Grand potential of free fermions on the dice lattice with two types of bond at T = 1/2

The infinite dice lattice has sites A, B and C in each cell (r₁,r₂). With a bare letter meaning cell 0, the bonds of type 1 are the translates of A–B, A–B(−1,0), A–B(0,−1), B–C and B–C(−1,0); those of type 2 are the translates of B–C(0,−1). Spinless fermions hop with the one-particle matrix h, whose elements are −2 on type 1 and −1 on type 2, at zero chemical potential. With Boltzmann's constant 1, bound W = −T ln 2 − Ω, where Ω is the grand potential per site.

Bounds are rounded outwards (lower ones down, upper ones up), and the gaps between them come from the printed numbers. The factor by which the site weights grow is rounded up to a multiple of 1/2.

Over h's eigenvalues ε, Ω = ⟨ε⟩/2 − T⟨ln 2cosh(ε/2T)⟩. So W is the mean of g(x) = (1/2) ln cosh(√x) over the spectrum of x = h². As a sum of T ln(1 + x/ν²) over Matsubara frequencies ν, g has derivatives of alternating sign. The absolute entries of h map the site weights (3, 4, 3) to (24, 33, 20), at most 17/2 times as much, so x ≤ 289/4.

Summing the squares in a row of hᵏ gives the diagonal of h²ᵏ.
At A, h²: 3×2² = 12; h⁴: 12² + 8² + 2×6² + 8×4² + 2² = 412; h⁶: 2×70² + 66² + 2×28² + 24² + 2×16² + 4×12² = 17388; h⁸: 412² + 304² + 2×258² + 2×228² + 4×212² + 2×184² + 114² + 4×72² + 4×56² + 2×52² + 2×48² + 4×32² + 6×24² + 2×12² = 810876.
At B, h²: 5×2² + 1² = 21; h⁴: 21² + 2×8² + 4×6² = 713; h⁶: 2×70² + 66² + 2×64² + 45² + 2×28² + 2×24² + 2×20² + 4×16² + 6×12² + 2×6² = 29853; h⁸: 713² + 2×408² + 4×348² + 4×96² + 2×72² + 2×64² + 4×36² = 1386321.
At C, h²: 2×2² + 1² = 9; h⁴: 9² + 8² + 2×6² + 4×4² + 5×2² = 301; h⁶: 2×64² + 45² + 24² + 2×20² + 2×16² + 2×12² + 2×6² = 12465; h⁸: 304² + 301² + 2×258² + 2×184² + 2×180² + 4×136² + 114² + 4×72² + 2×52² + 4×40² + 4×32² + 4×24² + 6×12² = 575445.

For k = 0, 1, …, the moments mₖ = ⟨xᵏ⟩ begin 1, 14, 1426/3, 19902, 924214, 45537774, 6991707442/3, 122467188382. The means of (289/4 − x)xᵏ begin 233/4, 3217/6, 86645/6, 1027411/2, 42473375/2, 5757210145/6.

A Gauss, Radau or Lobatto rule replaces the spectrum by a few weighted nodes with the same moments up to order K, fixing none, one or both ends of x's range as nodes. The others are the roots of a polynomial that is orthogonal under the weight which vanishes at those ends. The rule integrates a Hermite interpolant of g, whose remainder has one sign, so rules with a node at 0 give lower bounds and the others upper bounds.
K = 1: Lobatto gives (233/289) g(0) + (56/289) g(289/4), so W ≥ 0.756.
   Gauss gives g(14), so W ≤ 1.525.
K = 2: Radau gives (419/713) g(0) + (294/713) g(713/21), so W ≥ 1.058.
   Radau gives 0.9239 g(6434/699) + 0.07606 g(289/4) ≈ 1.0824 + 0.2969, so W ≤ 1.380.
K = 3: Lobatto gives 0.5307 g(0) + 0.43929 g(26.933) + 0.030013 g(289/4) ≈ 0 + 0.9877 + 0.1172, so W ≥ 1.104.
   Gauss, from the roots of 1257x² − 59613x + 237088, gives 0.7512 g(4.382) + 0.2488 g(43.04) ≈ 0.532 + 0.730, so W ≤ 1.262.
K = 4: Radau, from the roots of 7409x² − 489222x + 6077829, gives 0.4525 g(0) + 0.3978 g(16.59) + 0.1497 g(49.44) ≈ 0 + 0.672 + 0.474, so W ≥ 1.146.
   Radau, from the roots of x² − 40.0587x + 120.812, gives 0.6953 g(3.285) + 0.29022 g(36.773) + 0.01444 g(289/4) ≈ 0.3983 + 0.7794 + 0.0564, so W ≤ 1.235.

Gaps are relative to the last row's midpoint, W ≈ 1.17, and some odd K are skipped.
K | W ≥ | W ≤ | gap/W
5 | 1.155 | 1.201 | 3.9%
6 | 1.164 | 1.192 | 2.4%
7 | 1.166 | 1.181 | 1.3%
8 | 1.1688 | 1.1778 | 0.77%
10 | 1.1702 | 1.1732 | 0.26%
12 | 1.17065 | 1.17164 | 0.085%
14 | 1.17080 | 1.17114 | 0.029%
16 | 1.17085 | 1.17098 | 0.011%
18 | 1.170875 | 1.170922 | 0.0040%
20 | 1.170883 | 1.170901 | 0.0015%
These rules and 20 exact moments took 0.2 s. The high-temperature series begins 7/2 − 713/36 + 3317/15 − 7855819/2520 ≈ −2913, with growing terms. Over a range of T, K = 8 gives:
T | W ≥ | W ≤
2 | 0.684078 | 0.684080
1 | 0.96959 | 0.97005
1/2 | 1.1688 | 1.1778
1/4 | 1.277 | 1.313
1/8 | 1.331 | 1.396

Now reverse the hopping's sign on the A–B(0,−1) bonds.
At A, h²: 3×2² = 12; h⁴: 12² + 8² + 8×4² + 3×2² = 348; h⁶: 2×62² + 50² + 2×20² + 2×16² + 8² + 4×4² = 11628.
At B, h²: 5×2² + 1² = 21; h⁴: 21² + 2×8² + 4×2² = 585; h⁶: 2×62² + 2×56² + 50² + 2×20² + 4×16² + 13² + 2×8² + 8×4² + 2×2² = 18717.
At C, h²: 2×2² + 1² = 9; h⁴: 9² + 8² + 4×4² + 7×2² = 237; h⁶: 2×56² + 2×16² + 13² + 8² + 4×4² + 2×2² = 7089.
The moments become 1, 14, 390, 12478, 430134, 15547374, …, first differing at m₂. With the same K for both models, it takes K = 5 to prove that this lowers Ω, by W ≥ 1.216 against the old bound, W ≤ 1.201.